Consistent marginals for the spin-1 XYZ chain with biquadratic exchange

Each site n ∈ ℤ has a spin Sₙ of length 1 (ħ = 1), and

H = Σₙ [−SˣₙSˣₙ₊₁ − 0.5 SʸₙSʸₙ₊₁ − 1.5 SᶻₙSᶻₙ₊₁ − 0.25 (Sₙ·Sₙ₊₁)²].

Bound the ground-state energy per site, e, by requiring a cluster's density matrix to look translation invariant.

Gaps and percentages come from the printed, rounded numbers, unless stated otherwise.

On S₁S₂S₃, sharing each term equally among its copies gives

K = −(1/2) (Sˣ₁Sˣ₂ + Sˣ₂Sˣ₃) − (1/4) (Sʸ₁Sʸ₂ + Sʸ₂Sʸ₃) − (3/4) (Sᶻ₁Sᶻ₂ + Sᶻ₂Sᶻ₃) − (1/8) [(S₁·S₂)² + (S₂·S₃)²],

whose translates add up to H. The sectors of K begin at −1.78379 for even parity of the number of steps down from all spins up and −1.415 for odd. So e ≥ −1.78379 (bounds are verified and rounded outwards). Averaged over translations, the true state has the same reduced density matrix (marginal) on S₁S₂ and S₂S₃, and minimizing ⟨K⟩ under that condition raises the bound to −1.78071. To see what matters, each row below requires one more operator to have the same mean on all its copies in the cluster. Each was picked for its gain and simplicity, from up to 13 tried at that step.

operator | copies' means in the previous optimal density matrix | e ≥ | part of the full gain so far
(Sᶻₙ)² | 0.975, 0.965, 0.975 | −1.78085 | 95%
(Sˣₙ)² | 0.556, 0.547, 0.556 | −1.78071 | 100%

The multipliers of these conditions add terms that cancel between translates. Rounded, they give the certificate

K′ = −0.5 Sˣ₁Sˣ₂ − 0.5 Sˣ₂Sˣ₃ − 0.25 Sʸ₁Sʸ₂ − 0.25 Sʸ₂Sʸ₃ − 0.75 Sᶻ₁Sᶻ₂ − 0.75 Sᶻ₂Sᶻ₃ − 0.125 (S₁·S₂)² − 0.125 (S₂·S₃)² + 0.25 (Sᶻ₁)² − 0.5 (Sᶻ₂)² + 0.25 (Sᶻ₃)².

The multiplier of (Sˣₙ)² rounds to zero. The sectors of K′ begin at −1.780861 for even parity and −1.532 for odd. So e ≥ −1.78087. The last row's −1.78071 uses the multipliers before rounding, in a separate certificate.

On S₁…S₄, equal shares give −1.77542, and equal marginals on S₁S₂S₃ and S₂S₃S₄ give −1.77042.

operator | copies' means in the previous optimal density matrix | e ≥ | part of the full gain so far | lost if only this row is dropped (from unrounded values)
SᶻₙSᶻₙ₊₁ | 0.974, 0.962, 0.974 | −1.77159 | 77% | 4%
(Sᶻₙ)²(Sᶻₙ₊₁)² | 0.978, 0.973, 0.978 | −1.77056 | 97% | 3%
(Sˣₙ)² | 0.534, 0.527, 0.527, 0.534 | −1.77043 | 99.8% | 2%

Rounded, the multipliers of these conditions give

K″ = −0.34 Sˣ₁Sˣ₂ − 0.32 Sˣ₂Sˣ₃ − 0.34 Sˣ₃Sˣ₄ − 0.16 Sʸ₁Sʸ₂ − 0.18 Sʸ₂Sʸ₃ − 0.16 Sʸ₃Sʸ₄ − 0.32 Sᶻ₁Sᶻ₂ − 0.9 Sᶻ₂Sᶻ₃ − 0.28 Sᶻ₃Sᶻ₄ − 0.08 (S₁·S₂)² − 0.09 (S₂·S₃)² − 0.08 (S₃·S₄)² + 0.16 (Sᶻ₁)²(Sᶻ₂)² − 0.3 (Sᶻ₂)²(Sᶻ₃)² + 0.14 (Sᶻ₃)²(Sᶻ₄)² + 0.02 (Sˣ₁)² − 0.02 (Sˣ₂)² − 0.02 (Sˣ₃)² + 0.02 (Sˣ₄)².

The sectors of K″ begin at −1.77066 for even parity and −1.692 for odd. So e ≥ −1.77066. The last row's −1.77043 uses the multipliers before rounding, and the full −1.77042 uses all the conditions, in separate certificates.

Matrix-product states of bond dimension χ give e ≤ −1.76717 (χ = 2) and −1.76729 (χ = 4 to 32). The best product state found has −1.75000, so the correlation energy is about 0.01729. The table's three lower bounds impose no condition, equal means for the terms of H, and equal marginals. The gap from the third to −1.76729 is given relative to the correlation energy.

cluster | states | no condition | terms of H | marginals | gap | time
S₁S₂ | 9 | −1.858 | −1.858 | −1.858 | 525% | 0.4 s
S₁S₂S₃ | 27 | −1.78379 | −1.78379 | −1.78071 | 78% | 0.03 s
S₁…S₄ | 81 | −1.77542 | −1.7706 | −1.77042 | 18% | 0.07 s
S₁…S₅ | 243 | −1.7728 | −1.7685 | −1.76812 | 4.8% | 2 s

Hence −1.76812 ≤ e ≤ −1.76729. The lower bound comes from the marginals on S₁…S₅, by a separate certificate that is not printed. On S₁…S₅, operators outside H close 31% of the gap left at −1.7685.

uncertified mean | optimum on 3 spins | on 5 | trial state
SˣₙSˣₙ₊₁ | 0.157 | 0.082 | 0.075
SʸₙSʸₙ₊₁ | −0.114 | −0.068 | −0.065
SᶻₙSᶻₙ₊₁ | 0.953 | 0.980 | 0.983
(Sₙ·Sₙ₊₁)² | 1.004 | 1.002 | 1.002
(Sᶻₙ)² | 0.971 | 0.988 | 0.990
(Sˣₙ)² | 0.551 | 0.522 | 0.520

The optimum has entropy under 0.01 bits on S₁S₂S₃ but 1.16 on S₁S₂, a drop that no translation-invariant state can have. On S₁…S₅ the drop is 1.1 bits.

With coefficient g on O = (Sₙ·Sₙ₊₁)², equal marginals within S₁…S₄ and freshly optimized trial states with χ ≤ 16 give:

g | e ≥ | e ≤ | product state | gap | ⟨O⟩ at the optimum | in the trial state
−0.125 | −1.6452 | −1.6421 | −1.6250 | 18% | 1.002 | 1.001
−0.25 | −1.77042 | −1.76729 | −1.75000 | 18% | 1.002 | 1.002
−0.375 | −1.8958 | −1.8925 | −1.8750 | 19% | 1.003 | 1.002
−0.5 | −2.0212 | −2.0178 | −2.0000 | 19% | 1.004 | 1.003
−0.75 | −2.2726 | −2.2688 | −2.2500 | 20% | 1.008 | 1.006